N-representability conditions along a potential curve: starting from 6 electrons in 5 orbitals of the molecule CH₅NO₂ (SMILES CNOO)

We compare three geometries.
A. The molecule CH₅NO₂ (SMILES CNOO, with its heavy atoms numbered from the left). Bond lengths in Å: N–O3 1.32; O3–O4 1.51.
B. The molecule CH₅NO₂, with its N–O3 bond stretched from 1.32 to 2.15 Å. Bond lengths in Å: O3–O4 1.51.
C. The molecule CH₅NO₂, with its N–O3 bond stretched from 1.32 to 3.05 Å. Bond lengths in Å: O3–O4 1.51.

We keep 6 electrons in 5 atom-centred combinations of RHF/6-31G orbitals, and freeze the other 28. They are 1 = sp(O3→O4), 2 = sp(O4→O3), 3 = p(O3), 4 = sp(N→O3), 5 = sp(O3→N). At B, 1 = p(O3→O4), 4 = p(N→O3) and 5 = p(O3→N). At C, 1 = p(O3→O4), 4 = p(N→O3) and 5 = p(O3→N).

H = Σ h_pq E_pq + ½ Σ (pq|rs)(E_pq E_rs − δ_qr E_ps), where E_pq = a_p†a_q + b_p†b_q, and a and b annihilate up and down electrons. Our bounds are for this finite model, defined by these rounded integrals, with h_pq = h_qp, (pq|rs) = (qp|rs) = (rs|pq) and all others zero. Repulsion integrals under 3 were replaced by their mean field. All energies are in millihartree. H leaves out the nuclear repulsion and the frozen electrons' energy, which change with the geometry, so only the gaps can be compared between geometries. Each integral is given at A/B/C.
h11 = −3840/−3633/−3565, h22 = −2539/−2500/−2496, h33 = −3672/−3432/−3350, h44 = −2703/−1670/−1196, h55 = −4131/−3431/−3268, h12 = −289/−274/−273, h13 = 1/0/0, h14 = −30/−1/0, h15 = −153/−81/−17, h23 = 1/0/0, h24 = −30/−5/−6, h25 = −78/−52/−1, h34 = −1/0/0, h35 = −2/0/0, h45 = −546/−68/−8
(11|11) = 905/900/894, (11|22) = 440/442/444, (11|33) = 755/753/747, (11|44) = 435/261/176, (11|55) = 822/738/723, (22|22) = 864/896/902, (22|33) = 365/367/369, (22|44) = 270/193/149, (22|55) = 370/363/363, (33|33) = 804/800/792, (33|44) = 432/262/176, (33|55) = 795/707/691, (44|44) = 911/715/670, (44|55) = 558/302/190, (55|55) = 1049/790/746
(12|12) = 10/10/10, (13|13) = 51/50/50, (14|14) = 3/0/0, (15|15) = 78/52/47, (34|34) = 5/0/0, (35|35) = 77/44/38, (45|45) = 14/6/0
(11|12) = 3/−3/−4, (11|14) = 18/5/0, (11|15) = 20/13/5, (11|25) = 10/5/0, (11|45) = −8/−15/−9, (22|12) = 8/0/0, (22|14) = 11/3/0, (22|15) = 25/15/3, (22|24) = −3/−6/0, (22|25) = −6/−6/−3, (33|12) = −5/−9/−9, (33|14) = 12/4/0, (33|15) = −4/4/0, (33|25) = 9/5/0, (33|45) = −3/−12/−8, (44|12) = −11/0/0, (44|14) = −11/0/0, (44|24) = −8/0/0, (44|25) = 9/5/3, (44|45) = 17/−15/−15, (55|12) = −11/−9/−9, (55|14) = 9/3/0, (55|15) = 9/15/5, (55|25) = 14/7/0, (55|45) = 13/−10/−8
(12|15) = 7/3/0, (13|34) = 3/0/0, (13|35) = 16/6/0, (15|24) = 3/0/0, (15|45) = 3/0/0, (23|35) = 3/0/0, (34|35) = 5/0/0

We want one set of conditions that bounds the energy E of the lowest singlet well at all three geometries. Which are needed where? The variational 2-RDM (two-electron reduced density matrix) lower bound, or bootstrap, is a semidefinite program. Its unknowns are the one- and two-body moments (expectation values), and it minimizes ⟨H⟩ under conditions that the true state meets. The moments that it finds, the minimizer, need not be those of any state. They can be taken real, and averaged over spin rotations and the changes of orbitals' signs that leave H unchanged. We start with the sum rules ⟨N⟩ = 6, ⟨E_pq N⟩ = 6⟨E_pq⟩ and ⟨S²⟩ = 0, and with ⟨O†O⟩ ≥ 0 for every O that removes two electrons (the P condition), adds two (Q) or moves one (G). At each step we try further conditions, going on to larger ones, up to a limit, if none gains much. We shortlist them by their results, and from that list keep the cheapest that lowers the largest gap at least nine tenths as much as the best.

For orbital 1, say, α1 = a1†a1, β1 = b1†b1, α1′ = 1 − α1, n1 = E11, m1 = 2 − n1, q1 = n1 − 1, S1 is its spin, and z1 and s1 project on zero and single occupation. Numbers are computed in floating point unless they are called proved. Proved bounds are rounded outwards. Unproved energies and gains can be off by 1 in their last digit, as we round them so that they add up. Working uses the printed numbers, an expectation value given without working uses the unrounded moments, and a 0 may be a small number rounded.

The upper bounds come from trial states. Their main configurations are given as the number of electrons in each orbital, with their weights rounded down.
At A, the lowest singlet eigenvector is at −13710.328, with 11211 37.5%, 11202 18.9%, 02211 9.9%, 20211 9.0%, 11220 8.8%, 02202 6.3%.
At B, the lowest singlet eigenvector is at −11482.859, with 11211 48.6%, 11202 15.3%, 20211 11.6%, 02211 11.6%, 02202 5.8%, 20202 2.5%.
At C, the lowest singlet eigenvector is at −10967.218, with 11211 61.8%, 20211 15.0%, 02211 14.3%, 11202 5.1%, 02202 2.1%, 20202 0.80%.

Step 1. P, Q and G leave gaps of 1.820, 4.014 and 4.602.

We look at A. We show a few of the moments, rounded, in units of 10⁻⁴. We mostly pick ones that differ a lot from the trial state's, or that a test below depends on.
moment | meaning | trial state | minimizer
S1·S2 | spin correlation of sp(O3→O4) and sp(O4→O3) | −4893 | −4909
S1·S4 | spin correlation of sp(O3→O4) and sp(N→O3) | −110 | −196
S1·S5 | spin correlation of sp(O3→O4) and sp(O3→N) | 84 | 176
S2·S4 | spin correlation of sp(O4→O3) and sp(N→O3) | 49 | 140
S2·S5 | spin correlation of sp(O4→O3) and sp(O3→N) | −110 | −199
E13² | a pair from p(O3) to sp(O3→O4) | −191 | −253
E53² | a pair from p(O3) to sp(O3→N) | −116 | −191
Against the trial state, the minimizer changes the terms of H that move no electrons by −3.60. Among the others, it saves most on moving a pair from p(O3) to sp(O3→N) (−0.57), then a pair from p(O3) to sp(O3→O4) (−0.31), then a pair from sp(O3→O4) to sp(O3→N) (−0.17).

To find the numbered tests, we scan thousands of simple inequalities at the minimizer, and pick a few that it breaks, favouring short ones with a large estimated gain.

Erdahl's T2 condition is ⟨O†O + OO†⟩ ≥ 0 for any sum O of products of a creator followed by two annihilators. The three-body terms cancel.
(1) This tests the amplitude for moving an electron from sp(O3→O4) to sp(O4→O3) with the T2 operators u = b1†a1a2, v = b2†a1a2 and w = b5†a2a5, writing (u,v) for ⟨u†v + vu†⟩.
(u,u) = ⟨α1β1′α2 + α1′β1α2′⟩ = ⟨β1 − α1β1 + α1α2 − β1α2⟩ = 4835 − 1549 + 14 − 3287 = 13
(v,v) = ⟨α1α2β2′ + α1′α2′β2⟩ = ⟨β2 + α1α2 − α1β2 − α2β2⟩ = 5132 + 14 − 3287 − 1819 = 40
(w,w) = ⟨α2α5β5′ + α2′α5′β5⟩ = ⟨β5 + α2α5 − α2β5 − α5β5⟩ = 5810 + 2996 − 3128 − 2955 = 2723
(u,v) = ⟨b2†b1 − b2†b1α1 − b2†b1α2⟩ = 4679 − 2230 − 2427 = 22
(u,w) = ⟨a1†b5†b1a5⟩ = −117
(v,w) = ⟨a5†b2†b5a1⟩ = 5
For O = 20u − 11v + w, (O,O) = 400(13) + 121(40) + 2723 − 440(22) + 40(−117) − 22(5) = −1707, which is impossible. The trial state gives 2229.

We look at B.
moment | meaning | trial state | minimizer
S1·S5 | spin correlation of p(O3→O4) and p(O3→N) | 291 | 489
S2·S4 | spin correlation of sp(O4→O3) and p(N→O3) | 250 | 437
S4·S5 | spin correlation of p(N→O3) and p(O3→N) | −5372 | −5387
E13² | a pair from p(O3) to p(O3→O4) | −210 | −388
E51² | a pair from p(O3→O4) to p(O3→N) | −59 | −134
Against the trial state, the minimizer changes the terms of H that move no electrons by −7.08. Among the others, it saves most on moving a pair from p(O3) to p(O3→O4) (−0.89), then a pair from p(O3→O4) to p(O3→N) (−0.39).

(2) This tests the amplitude for moving an electron from sp(O4→O3) to p(N→O3) with the T2 operators u = b5†a4a5, v = b1†a1a2 and w = b1†a1a4.
(u,u) = ⟨α4α5β5′ + α4′α5′β5⟩ = ⟨β5 + α4α5 − α4β5 − α5β5⟩ = 6079 + 67 − 3658 − 2477 = 11
(v,v) = ⟨α1β1′α2 + α1′β1α2′⟩ = ⟨β1 − α1β1 + α1α2 − β1α2⟩ = 4829 − 1491 + 23 − 3333 = 28
(w,w) = ⟨α1β1′α4 + α1′β1α4′⟩ = ⟨β1 − α1β1 + α1α4 − β1α4⟩ = 4829 − 1491 + 1841 − 2197 = 2982
(u,v) = 0
(u,w) = ⟨a1†b5†b1a5⟩ = −326
(v,w) = ⟨a4†a2α1 − a4†a2β1⟩ = 100 − (−131) = 231
For O = 7u − 4v + w, (O,O) = 49(11) + 16(28) + 2982 − 56(0) + 14(−326) − 8(231) = −2443, which is impossible. The trial state gives 437.

We look at C.
moment | meaning | trial state | minimizer
S1·S2 | spin correlation of p(O3→O4) and sp(O4→O3) | −5008 | −5072
S1·S5 | spin correlation of p(O3→O4) and p(O3→N) | 433 | 692
S2·S4 | spin correlation of sp(O4→O3) and p(N→O3) | 431 | 686
E54 | an electron from p(N→O3) to p(O3→N) | 4831 | 4919
E13² | a pair from p(O3) to p(O3→O4) | −192 | −442
Against the trial state, the minimizer changes the terms of H that move no electrons by −6.20. Among the others, it saves most on moving a pair from p(O3) to p(O3→O4) (−1.25), then an electron from p(N→O3) to p(O3→N) (−0.60).

(3) W = 5 S1·S2 − 3 S1·S5 vanishes unless p(O3→O4) has an unpaired electron. If only orbital 2 has one too, W ≥ −15/4, and if only 5 has, W ≥ −¾. If both have, W is ½ in the quartet and −4 or 3 in the doublets. So W ≥ −4 s1.
⟨4 s1 + 5 S1·S2 − 3 S1·S5⟩ = 4(6786) + 5(−5072) − 3(692) = −292, which is impossible. The trial state gives 615. Mixing in 292/907 ≈ 32% of the trial state would repair it, so alone it can close at most that much of the gap.

(4) This tests the spins and occupations of p(O3→O4), sp(O4→O3) and p(O3→N) with the T2 operators u = a5†a1a2 and v = b5†a1b2.
(u,u) = ⟨α1α2α5′ + α1′α2′α5⟩ = ⟨α5 + α1α2 − α1α5 − α2α5⟩ = 5422 + 21 − 2877 − 2555 = 11
(v,v) = ⟨α1β2β5′ + α1′β2′β5⟩ = ⟨β5 + α1β2 − α1β5 − β2β5⟩ = 5422 + 3403 − 2416 − 2555 = 3854
(u,v) = ⟨a2†b5†b2a5⟩ = 477
For O = 8u − v, (O,O) = 64(11) + 3854 − 16(477) = −3074, which is impossible. The trial state gives 786.

T2′ extends T2 by letting each of its two squares add its own single annihilators, on any of the same orbitals, to O. Braces limit O to some orbitals. Three sets in braces give the orbitals for each of O's three factors. We can ask that a few orbitals have a positive reduced density matrix, with only the electron numbers and spins that the other orbitals can complete. Its higher moments are new unknowns, shared with any other condition on those orbitals.
A condition's cost is its number of Lagrange multipliers: one for an equation or inequality, and r(r + 1)/2 for each spin block with r rows, which makes 1000 for P, Q and G. Its gain is the rise in the bound when we add it and solve again.
To search for good orbitals for a type of condition, we estimate the gains of many choices at one geometry, solve with up to three of the most promising, and list the best at that geometry. Other candidates may just take the orbitals of a numbered test. In all we solve with 21 conditions, and list 12.
condition | cost | gain at A | gain at B | gain at C | largest gap
(3) alone | 1 | 0.000 | 0.000 | 0.355 | 4.247
T2 on {5}†{1}{2} | 4 | 0.000 | 0.000 | 1.505 | 4.014
(1) with any coefficients | 6 | 0.038 | 0.112 | 1.446 | 3.902
(2) with any coefficients | 6 | 0.000 | 0.875 | 0.658 | 3.944
density matrix of {1,2} | 15 | 0.000 | 0.000 | 0.055 | 4.547
T2 on {3,4} | 39 | 0.001 | 0.008 | 0.053 | 4.549
(3) for every choice of orbitals | 60 | 0.016 | 0.008 | 0.383 | 4.219
(4) for every choice of orbitals | 60 | 0.000 | 0.000 | 1.527 | 4.014
density matrix of {1,4,5} | 91 | 1.070 | 1.913 | 1.557 | 3.045
T2′ on {4,5}†{2}{1,2} | 108 | 0.038 | 0.434 | 2.132 | 3.580
(2) for every choice of orbitals | 120 | 0.000 | 0.830 | 0.521 | 4.081
T2′ on {1,2}†{4,5}{4,5} | 139 | 0.046 | 0.943 | 1.331 | 3.271
We keep the density matrix of {1,4,5}, and the gaps become 0.750, 2.101 and 3.045.

Step 2. The largest gap is at C.
moment | meaning | trial state | minimizer
m3 | holes in p(O3) | 11 | 254
q2 | excess electrons in sp(O4→O3) | 60 | 146
s2 | sp(O4→O3) singly occupied | 6740 | 6766
S3·S4 | spin correlation of p(O3) and p(N→O3) | 0 | −188
E13² | a pair from p(O3) to p(O3→O4) | −192 | −509

(5) X = q1 + q2, the electrons in p(O3→O4) and sp(O4→O3) less 2, takes integer values, so X² ≥ X.
⟨X⟩ = ⟨q1 + q2⟩ = −70 + 146 = 76
⟨X²⟩ = ⟨2 − s1 − s2 + 2 q1q2⟩ = 20000 − 6747 − 6766 + 2(−3229) = 29
⟨½X(X − 1)⟩ = ½(29) − ½(76) = −23.5, which is impossible. The trial state gives 6.6. So alone it can close at most 23.5/30.1 ≈ 78% of the gap.

(6) X = β3′ + α4 − α3′ takes integer values, so X(X − 1) ≥ 0.
⟨½X(X − 1)⟩ = ⟨α3′ − α3′β3′ − α3′α4 + β3′α4⟩ = 127 − 43 − 127 + 2 = −41, which is impossible. The trial state gives 0.

We solve with 16 conditions, and list 8.
condition | cost | gain at A | gain at B | gain at C | largest gap
(6) alone | 1 | 0.001 | 0.207 | 0.564 | 2.481
(5) alone | 1 | 0.000 | 0.000 | 0.385 | 2.660
(5) for every choice of orbitals | 10 | 0.000 | 0.000 | 0.385 | 2.660
density matrix of {3,4} | 15 | 0.001 | 0.207 | 0.564 | 2.481
T2 on {3,4} | 39 | 0.001 | 0.207 | 0.564 | 2.481
T2 on {1,2}†{5}{1,2} | 46 | 0.000 | 0.000 | 1.292 | 2.101
T2′ on {5}†{1}{1,2} | 46 | 0.000 | 0.000 | 0.894 | 2.151
T2 on {1,2,4,5}†{2}{1,4} | 172 | 0.024 | 0.349 | 1.416 | 1.752
We keep T2 on {1,2,4,5}†{2}{1,4}, and the gaps become 0.726, 1.752 and 1.629.

Step 3. The largest gap is at B.
moment | meaning | trial state | minimizer
m3 | holes in p(O3) | 14 | 85
q2 | excess electrons in sp(O4→O3) | 254 | 306
z3 | p(O3) empty | 7 | 21
S3·S4 | spin correlation of p(O3) and p(N→O3) | 0 | −33
E13² | a pair from p(O3) to p(O3→O4) | −210 | −349

(7) This tests the amplitude for moving an electron from p(O3→O4) to p(O3→N) with the T2 operators u = a3†a1a2, v = a3†a2a5 and w = b1†a2b3.
(u,u) = ⟨α1α2α3′ + α1′α2′α3⟩ = ⟨1 − α1 − α2 − α3′ + α1α2 + α1α3′ + α2α3′⟩ = 64
(v,v) = ⟨α2α3′α5 + α2′α3α5′⟩ = ⟨1 − α2 − α3′ − α5 + α2α3′ + α2α5 + α3′α5⟩ = 1870
(w,w) = ⟨β1′α2β3 + β1α2′β3′⟩ = ⟨α2 − β1α2 + β1β3′ − α2β3′⟩ = 1829
(u,v) = ⟨a5†a1 − a5†a1α2 − a5†a1α3′⟩ = 315
(u,w) = ⟨−a1†b1†b3a3⟩ = 174
(v,w) = ⟨a5†b1†b3a3⟩ = −11
For O = 12u − 2v − w, (O,O) = 144(64) + 4(1870) + 1829 − 48(315) − 24(174) + 4(−11) = −815, which is impossible. The trial state gives 1467.

(8) W = 3 S3·S4 − 5 S1·S3 vanishes unless p(O3) has an unpaired electron. If only orbital 4 has one too, W ≥ −9/4, and if only 1 has, W ≥ −5/4. If both have, W is −½ in the quartet and −3 or 4 in the doublets. So W ≥ −3 s3.
⟨3 s3 + 3 S3·S4 − 5 S1·S3⟩ = 3(43) + 3(−33) − 5(10) = −20, which is impossible. The trial state gives 0.

T1 is like T2, but for products of three annihilators.
We solve with 25 conditions, and list 11.
condition | cost | gain at A | gain at B | gain at C | largest gap
T2 on {3,4} | 39 | 0.000 | 0.001 | 0.051 | 1.751
(8) for every choice of orbitals | 60 | 0.024 | 0.019 | 0.103 | 1.733
T2′ on {3,4} | 81 | 0.000 | 0.001 | 0.051 | 1.751
density matrix of {1,3,4} | 91 | 0.007 | 0.038 | 0.173 | 1.714
T2 on {1,3}†{2}{1,3,5} | 99 | 0.020 | 0.059 | 0.081 | 1.693
T2′ on {1,2}†{4}{4,5} | 108 | 0.000 | 0.080 | 0.256 | 1.672
(7) for every choice of orbitals | 120 | 0.000 | 0.046 | 0.000 | 1.706
T2′ on {1,2}†{4,5}{4,5} | 139 | 0.000 | 0.160 | 0.286 | 1.592
T2 on {1,2}†{4,5}{1,4,5} | 157 | 0.003 | 0.234 | 0.285 | 1.518
T1 on {1,2,4,5} | 220 | 0.169 | 0.586 | 0.469 | 1.166
T2 on {2,4,5}†{1,2}{1,2,5} | 345 | 0.069 | 0.423 | 0.366 | 1.329
We keep T1 on {1,2,4,5}, and the gaps become 0.557, 1.166 and 1.160.

Step 4. The largest gap is at B.
moment | meaning | trial state | minimizer
m3 | holes in p(O3) | 14 | 82
z3 | p(O3) empty | 7 | 26
S3·S4 | spin correlation of p(O3) and p(N→O3) | 0 | −26
E13² | a pair from p(O3) to p(O3→O4) | −210 | −373
E13E23 | electrons from p(O3) to p(O3→O4) and from p(O3) to sp(O4→O3) | 284 | 507

(9) The spin of p(O3) can't pair fully with p(N→O3) and p(O3→N) at once. They have spin j ≤ 1, and its product with a spin ½ is at least −(j + 1)/2. So S3·(S4 + S5) ≥ −s3.
⟨s3 + S3·S4 + S3·S5⟩ = 30 + (−26) + (−9) = −5, which is impossible. The trial state gives 0.

(10) This tests the amplitude for moving an electron from p(O3→O4) to p(O3→N) with the T2 operators u = a3†a1a2, v = a3†a2a5 and w = b2†a2b3.
(u,u) = ⟨α1α2α3′ + α1′α2′α3⟩ = ⟨1 − α1 − α2 − α3′ + α1α2 + α1α3′ + α2α3′⟩ = 66
(v,v) = ⟨α2α3′α5 + α2′α3α5′⟩ = ⟨1 − α2 − α3′ − α5 + α2α3′ + α2α5 + α3′α5⟩ = 1879
(w,w) = ⟨α2β2′β3 + α2′β2β3′⟩ = ⟨α2 − α2β2 − α2β3′ + β2β3′⟩ = 3343
(u,v) = ⟨a5†a1 − a5†a1α2 − a5†a1α3′⟩ = 314
(u,w) = ⟨−a1†b2†b3a3⟩ = −253
(v,w) = ⟨a5†b2†b3a3⟩ = 28
For O = 13u − 2v + w, (O,O) = 169(66) + 4(1879) + 3343 − 52(314) + 26(−253) − 4(28) = −1005, which is impossible. The trial state gives 2224.

Doublet or quartet limits O to that spin.
We solve with 17 conditions, and list 9.
condition | cost | gain at A | gain at B | gain at C | largest gap
(9) for every choice of orbitals | 30 | 0.024 | 0.006 | 0.005 | 1.160
density matrix of {1,2,4} | 91 | 0.275 | 0.714 | 0.842 | 0.452
T2 on {2,3}†{2}{1,3,5} | 99 | 0.029 | 0.059 | 0.079 | 1.107
(10) for every choice of orbitals | 120 | 0.000 | 0.037 | 0.000 | 1.160
quartet T2 on {1,2,4}†{1,4,5}{2,4,5} | 171 | 0.257 | 0.508 | 0.541 | 0.658
quartet T2 on {1,2,4,5} | 300 | 0.411 | 0.659 | 0.642 | 0.518
T2′ on {1,2}†{1,2}{4,5} | 336 | 0.021 | 0.188 | 0.497 | 0.978
T2 on {1,2,4}†{1,2}{4,5} | 378 | 0.131 | 0.304 | 0.535 | 0.862
T2 on {1,2,5} | 423 | 0.056 | 0.101 | 0.215 | 1.065
We keep the density matrix of {1,2,4}, and the gaps become 0.282, 0.452 and 0.318.

The non-parallelity error, the largest gap less the smallest, has gone from 2.782 to 0.170. For comparison, P, Q and G would leave 0.365, 0.887 and 0.945 with all of T1 at a cost of 875, or 0.005, 0.135 and 0.128 with all of T2′ at a cost of 10455.

For the conditions that we kept, the Lagrange multipliers write H as a constant plus terms with nonnegative expectation values (a sum-of-squares certificate, too long to print). Rounding them and the trial states, checking in exact arithmetic and rounding the result outwards proves −13710.610 ≤ E(A) ≤ −13710.328, −11483.311 ≤ E(B) ≤ −11482.858 and −10967.537 ≤ E(C) ≤ −10967.218.
Evaluating the certificate in the trial state shows where the remaining gap at B is, rounded so as to add up: 0.114 in P, 0.128 in Q, 0.079 in G, 0.026 in the density matrix of {1,4,5}, 0.035 in T2 on {1,2,4,5}†{2}{1,4}, 0.045 in T1 on {1,2,4,5} and 0.025 in the density matrix of {1,2,4}.